Exactly solvable pieces for the spin-1 Heisenberg model on the J₁–J₂ face-centred cubic lattice, J = (−1, 1/2)

Spins 1 sit on the infinite J₁–J₂ face-centred cubic lattice. Its 3D cell has one site (A), and A(1,0,0) is A shifted by (1,0,0) cells. Each cell's nine bonds form two symmetry classes:
class 1, J₁ = −1: A–A(1,0,0), A–A(0,1,0), A–A(0,0,1), A–A(1,−1,0), A–A(1,0,1), A–A(0,1,1) (first neighbours, making a connected net)
class 2, J₂ = 1/2: A–A(1,1,1), A–A(1,−1,1), A–A(1,−1,−1) (second neighbours, making separate nets)
H = Σ J Sᵢ·Sⱼ counts each bond once, with ħ = 1. Bound the ground-state energy per site, e.

Decimal bounds are rounded outwards (lower ones down, upper ones up). Gaps and percentages come from the printed numbers.

Let cₖ be the mean of ⟨S·S⟩ over class k. The classes have 6 and 3 bonds per site, so e = −6c₁ + (3/2)c₂. An operator inequality on a small piece, averaged over its symmetry copies, constrains c₁ and c₂ in any state. Minimizing e under such constraints gives a lower bound. A piece's sites are numbered as listed, and a sum of spins shares its letter with its quantum number.

Single bonds allow −2 ≤ c₁, c₂ ≤ 1, so e ≥ −9, with the optimum c = (1, −2).

Stars.
(a) On the six-arm star {A, A(1,1,1), A(1,−1,1), A(1,−1,−1), A(−1,1,1), A(−1,1,−1), A(−1,−1,−1)}, K = S₂+…+S₇ and T = S₁+K give S₁·K = (1/2)T(T+1) − (1/2)K(K+1) − 1, with minimum −7 at (K, T) = (6, 5) (next −6 at (5, 4), then −5 at (4, 3)). Its six bonds of class 2 give 6c₂ ≥ −7, which the last optimum's −12 violates.
By c₁ ≤ 1 and (a), e = 6(−c₁) + (1/4)(6c₂) ≥ −6 − 7/4 = −31/4, now at c = (1, −7/6).

Simplices gain nothing, as c = (1, −7/6) still satisfies all 4 inequalities kept for these pieces, which aren't listed here.

Complete multipartite pieces.
(b) On the square {A, A(2,0,0), A(1,1,1), A(1,−1,−1)} (opposite corners first), K = S₁+S₂, L = S₃+S₄ and T = K+L give K·L = (1/2)T(T+1) − (1/2)L(L+1) − (1/2)K(K+1), with minimum −6 at (K, L, T) = (2, 2, 0) (next −5 at (2, 2, 1)). Its four bonds of class 2 give 4c₂ ≥ −6, which the last optimum's −14/3 satisfies.
They gain nothing, as c = (1, −7/6) still satisfies all 13 inequalities kept for these pieces. The others aren't listed here.

Pieces with weighted inner bonds.
(c) On the triangle {A, A(1,0,0), A(0,1,1)}, K = S₂+S₃ and T = S₁+K give −2S₁·K + S₂·S₃ = −T(T+1) + (3/2)K(K+1), with minimum −3 at (K, T) = (1, 2) and (2, 3) (next −2 at (0, 1), then 1 at (1, 1)). Its bonds 1–2, 1–3 (class 1) and 2–3 (class 2), counted with their weights, give −4c₁ + c₂ ≥ −3, which the last optimum's −31/6 violates.
By (c), e = (3/2)(−4c₁ + c₂) ≥ −9/2, now at c = (1, 1).

Trial states give upper bounds.
Put all spins up. Then 0 of 6 and 0 of 3 bonds are antiparallel, so c = (1, 1) and e ≤ −9/2 = −4.5.

Each row keeps the pieces above it, except in the last column. Gaps run from the exact fractions above to the −9/2 of the collinear state, relative to its magnitude.
pieces added | inequalities kept for these pieces (the strongest for each left side) | e ≥ | gap | e ≥ from these and single bonds
single bonds | 4 | −9.0000 | 100% | −9.0000
stars | 4 | −7.7500 | 72% | −7.7500
simplices | 4 | −7.7500 | 72% | −9.0000
complete multipartite pieces | 13 | −7.7500 | 72% | −8.2500
pieces with weighted inner bonds | 235 | −4.5000 | 0% | −4.5000
The last column also rests on:
  for complete multipartite pieces, e = 6(−c₁) + (3/8)(4c₂) ≥ −6 − 9/4 = −33/4
Of the inequalities kept in all rows together, 253 aren't printed above, as no bound in the table needs them.

The bounds meet, so e = −9/2 and the collinear state is an exact ground state. With e ≤ −9/2, the inequalities above force c₁ ≥ 0.458; c₂ ≥ −1.167.

Varying J₂ alone also uses:
  −12c₁ + 4c₂ ≥ −8, from weights 2 (1–2, 3–4) and −3 (1–3, 1–4, 2–3, 2–4) on the tetrahedron {A, A(1,1,1), A(1,0,0), A(0,1,1)}
The bound is then a broken line:
J₂ | optimal c | e ≥
0 to 2/3 | (1, 1) | −6 + 3J₂
2/3 to 2 | (5/18, −7/6) | −5/3 − (7/2)J₂
From J₂ = 0 to 2/3 the bound equals the energy of the collinear state, which is therefore a ground state there.